Squares of differential operators for a quartic dispersion

(a) On the line, with p = −i d/dx, let H = p⁴ + (1/2)p² + 4x⁴ + x². Enclose E₀, the infimum of ⟨H⟩.
(b) As in (a), with H = p⁴ + (1/2)p² + 4x⁴ + 3x².
(c) As in (a), with H = p⁴ + (1/2)p² + 4x⁴ + 4x².

Bounds are rounded outwards (lower ones down, upper ones up). Gaps and percentages come from the rounded numbers as printed.

(a) H is real, so take ψ real. Products are reduced by parts: ∫fψψ′ = −½∫f′ψ², ∫fψ′ψ″ = −½∫f′ψ′² and ∫fψψ″ = ∫(½f″ψ² − fψ′²).

The squares
  ‖ψ″ + (3/4)ψ‖² = ⟨p⁴ − (3/2)p² + 9/16⟩
  4‖x²ψ − (3/8)ψ‖² = ⟨4x⁴ − 3x² + 9/16⟩
  2‖ψ′ + (11/8)xψ‖² = ⟨2p² + (121/32)x² − 11/4⟩
  (7/32)‖xψ‖² = ⟨(7/32)x²⟩
add up to ⟨H − 13/8⟩, so E₀ ≥ 13/8 = 1.625.

Mixing xψ′ into the squares does better:
  ‖ψ″ + 2x²ψ + 2xψ′ + ψ‖² = ⟨p⁴ − 4p² + 4x⁴ − 8x² + 3⟩
  (9/2)‖ψ′ + (38/27)xψ‖² = ⟨(9/2)p² + (722/81)x² − 19/3⟩
  (7/81)‖xψ‖² = ⟨(7/81)x²⟩
These add up to ⟨H − 10/3⟩, so E₀ ≥ 10/3 > 3.333.

The state e^(−3x²/4) has ⟨p⁴⟩ = 27/16, ⟨p²⟩ = 3/4, ⟨x⁴⟩ = 1/3 and ⟨x²⟩ = 1/3, so E₀ ≤ 27/16 + 3/8 + 4/3 + 1/3 = 179/48 < 3.730.

The state (1 + x²/2)e^(−x²) has ⟨p⁴⟩ = 105/83, ⟨p²⟩ = 55/83, ⟨x⁴⟩ = 537/1328 and ⟨x²⟩ = 127/332, so E₀ ≤ 105/83 + 55/166 + 537/332 + 127/332 = 597/166 < 3.597.

So 3.333 ≤ E₀ ≤ 3.597, a gap of 7.5% of the height above the least value of H's Weyl symbol (3.51). Numerically (uncertified) E₀ ≈ 3.5103. On the same scale the lower bounds 1.625 and 3.333 miss it by 54% and 5.1%, and the upper bounds 3.730 and 3.597 by 6.3% and 2.5%.

(b) The squares
  ‖ψ″ + ψ‖² = ⟨p⁴ − 2p² + 1⟩
  4‖x²ψ − (1/4)ψ‖² = ⟨4x⁴ − 2x² + 1/4⟩
  (5/2)‖ψ′ + (7/5)xψ‖² = ⟨(5/2)p² + (49/10)x² − 7/2⟩
  (1/10)‖xψ‖² = ⟨(1/10)x²⟩
add up to ⟨H − 9/4⟩, so E₀ ≥ 9/4 = 2.25.

Mixing xψ′ into the squares does better:
  ‖ψ″ + 2x²ψ + 2xψ′ + ψ‖² = ⟨p⁴ − 4p² + 4x⁴ − 8x² + 3⟩
  (9/2)‖ψ′ + (14/9)xψ‖² = ⟨(9/2)p² + (98/9)x² − 7⟩
  (1/9)‖xψ‖² = ⟨(1/9)x²⟩
These add up to ⟨H − 4⟩, so E₀ ≥ 4.

The state e^(−3x²/4) has ⟨p⁴⟩ = 27/16, ⟨p²⟩ = 3/4, ⟨x⁴⟩ = 1/3 and ⟨x²⟩ = 1/3, so E₀ ≤ 27/16 + 3/8 + 4/3 + 1 = 211/48 < 4.396.

The state (1 − x²/6)e^(−x²/2) has ⟨p⁴⟩ = 235/164, ⟨p²⟩ = 175/246, ⟨x⁴⟩ = 59/164 and ⟨x²⟩ = 29/82, so E₀ ≤ 235/164 + 175/492 + 59/41 + 87/82 = 1055/246 < 4.289.

So 4.000 ≤ E₀ ≤ 4.289, a gap of 6.9% of the height above the least value of H's Weyl symbol (4.21). Numerically (uncertified) E₀ ≈ 4.2055. On the same scale the lower bounds 2.250 and 4.000 miss it by 46% and 4.9%, and the upper bounds 4.396 and 4.289 by 4.5% and 2.0%.

(c) The squares
  ‖ψ″ + ψ‖² = ⟨p⁴ − 2p² + 1⟩
  4‖x²ψ − (1/3)ψ‖² = ⟨4x⁴ − (8/3)x² + 4/9⟩
  (5/2)‖ψ′ + (8/5)xψ‖² = ⟨(5/2)p² + (32/5)x² − 4⟩
  (4/15)‖xψ‖² = ⟨(4/15)x²⟩
add up to ⟨H − 23/9⟩, so E₀ ≥ 23/9 > 2.55.

Mixing xψ′ into the squares does better:
  ‖ψ″ + 2x²ψ + 2xψ′ + ψ‖² = ⟨p⁴ − 4p² + 4x⁴ − 8x² + 3⟩
  (9/2)‖ψ′ + (44/27)xψ‖² = ⟨(9/2)p² + (968/81)x² − 22/3⟩
  (4/81)‖xψ‖² = ⟨(4/81)x²⟩
These add up to ⟨H − 13/3⟩, so E₀ ≥ 13/3 > 4.33.

The state e^(−3x²/4) has ⟨p⁴⟩ = 27/16, ⟨p²⟩ = 3/4, ⟨x⁴⟩ = 1/3 and ⟨x²⟩ = 1/3, so E₀ ≤ 27/16 + 3/8 + 4/3 + 4/3 = 227/48 < 4.73.

So 4.33 ≤ E₀ ≤ 4.73, a gap of 8.8% of the height above the least value of H's Weyl symbol (4.54). Numerically (uncertified) E₀ ≈ 4.539. On the same scale the lower bounds 2.55 and 4.33 miss it by 44% and 4.6%, and the upper by 4.2%.